Bosons at fillings 2/3, 2 and 6 of the lowest Landau level, with V₀ = 1, V₄ = 0.2 and V₆ = 0.5

Spinless bosons on the infinite plane are confined to the lowest Landau level, with ν particles per flux quantum. A pair with relative angular momentum m costs Vₘ, with V₀ = 1, V₄ = 0.2 and V₆ = 0.5, and all others zero. We bound e, the least energy per particle, in this projected model.

Bounds are rounded outwards: lower ones down, and upper ones (the trial states' energies) up. Gaps and percentages come from the printed numbers.

The guiding centres Rⱼ have a structure factor s = ⟨|Σⱼ exp(ik·Rⱼ)|²⟩/N ≥ 0, averaged over angles and without the mean density's peak. Write x = k² and [f] = ∫s f exp(−x/2) dx. A particle has on average aₘ = 2ν − 2(−1)ᵐ + [Lₘ] ≥ 0 partners of relative angular momentum m, with Laguerre's Lₘ(x). The statistics make aₘ = 0 for odd m. With U = L₀ + 0.2L₄ + 0.5L₆ = 17/10 − (19/5)x + (87/20)x² − (9/5)x³ + (77/240)x⁴ − (1/40)x⁵ + (1/1440)x⁶, e = ½ΣVₘaₘ = 1.7ν − 1.7 + [U]/2. Since s ≥ 0, any W ≤ U has [W] ≤ [U]. A certificate is a W whose moment the constraints bound from below. Interval arithmetic proves each inequality for all x > 0.

ν = 2/3. No short certificate was found that gains much.

ν = 2.
W = 0.06L₁ − 0.09L₃ − 0.12L₅ + 0.36L₆ = 0.21 − 1.35x + 3.93x²/2 − 5.91x³/6 + 4.8x⁴/24 − 2.04x⁵/120 + 0.36x⁶/720 ≤ U

x | 0.5 | 1 | 2 | 4 | 6.4 | 10 | 13.7
U | 0.682 | 0.747 | 1.478 | 0.278 | 1.252 | 1.478 | −34.04
W | −0.085 | 0.024 | 0.178 | −0.950 | 1.213 | −1.790 | −35.31

So [W] = 1.02 − 0.42ν + 0.36a₆, and e ≥ 1.7 + 0.09 = 1.79.

ν = 6.
W = 0.05L₁ − 0.08L₃ − 0.11L₅ + 0.34L₆ = 0.2 − 1.3x + 3.76x²/2 − 5.62x³/6 + 4.55x⁴/24 − 1.93x⁵/120 + 0.34x⁶/720 ≤ U

x | 0.5 | 1 | 2 | 4 | 6.2 | 13.3
U | 0.682 | 0.747 | 1.478 | 0.278 | 0.849 | −35.48
W | −0.086 | 0.017 | 0.176 | −0.868 | 0.786 | −35.60

So [W] = 0.96 − 0.4ν + 0.34a₆, and e ≥ 8.5 − 0.72 = 7.78.

From above, a condensate with one vortex in each cell of area 2π has e = νΣU(G²) exp(−G²/2), over all reciprocal vectors. The triangular lattice's first shells, of six each, have G² = 4π/√3 times 1, 3 and 4, where U = 3.360, 7137 and 87360. The table sums all shells, unrounded, and its rectangular lattice is the best of 93 shapes tried. Laughlin's 1/p state has aₘ = 0 for m < p, so its energy is at most the largest that the constraints then allow.

State | ν = 2/3 | ν = 2 | ν = 6
triangular vortex lattice | 2.21 | 6.61 | 19.82
square vortex lattice | 1.48 | 4.44 | 13.30
rectangular vortex lattice, sides 1 : √2.5 | 1.43 | 4.27 | 12.79
domains of Laughlin's 1/2 and a vortex lattice | 1.62 (lattice at ν = 3/4) | 4.69 (lattice at ν = 9/4) | –

Optimized lower bounds follow, first from the pair constraints up to a given m, and last with one group of them left out.

Constraints | ν = 2/3 | ν = 2 | ν = 6 | Time
m ≤ 6 | 0 | 1.82 | 7.86 | 0.02 s
m ≤ 7 | 0 | 1.82 | 7.86 | 0.02 s
m ≤ 11 | 0.05 | 2.18 | 8.70 | 0.04 s
m ≤ 15 | 0.09 | 2.20 | 8.73 | 0.05 s
m ≤ 19 | 0.09 | 2.23 | 8.79 | 0.06 s
m ≤ 19 without the statistics' zeros | 0 | 1.43 | 7.19 | –
m ≤ 19 without aₘ ≥ 0 | −0.89 | 1.13 | 7.17 | –

With gaps relative to the best trial energy:
At ν = 2/3, 0.09 ≤ e ≤ 1.43 (94%).
At ν = 2, 2.23 ≤ e ≤ 4.27 (48%).
At ν = 6, 8.79 ≤ e ≤ 12.79 (31%).

The first amplitudes at the relaxations' optima are uncertified, and 0 means under 0.0005.

m | 0 | 2 | 4 | 6
ν = 2/3: aₘ with pair constraints | 0 | 5.05 | 0.95 | 0
in the best trial state | 1.72 | 2.70 | 4.13 | 0.58
ν = 2: aₘ with pair constraints | 3.18 | 11.97 | 6.41 | 0
in the best trial state | 5.17 | 8.09 | 12.39 | 1.75
ν = 6: aₘ with pair constraints | 12.86 | 32.34 | 23.63 | 0
in the best trial state | 15.51 | 24.26 | 37.18 | 5.24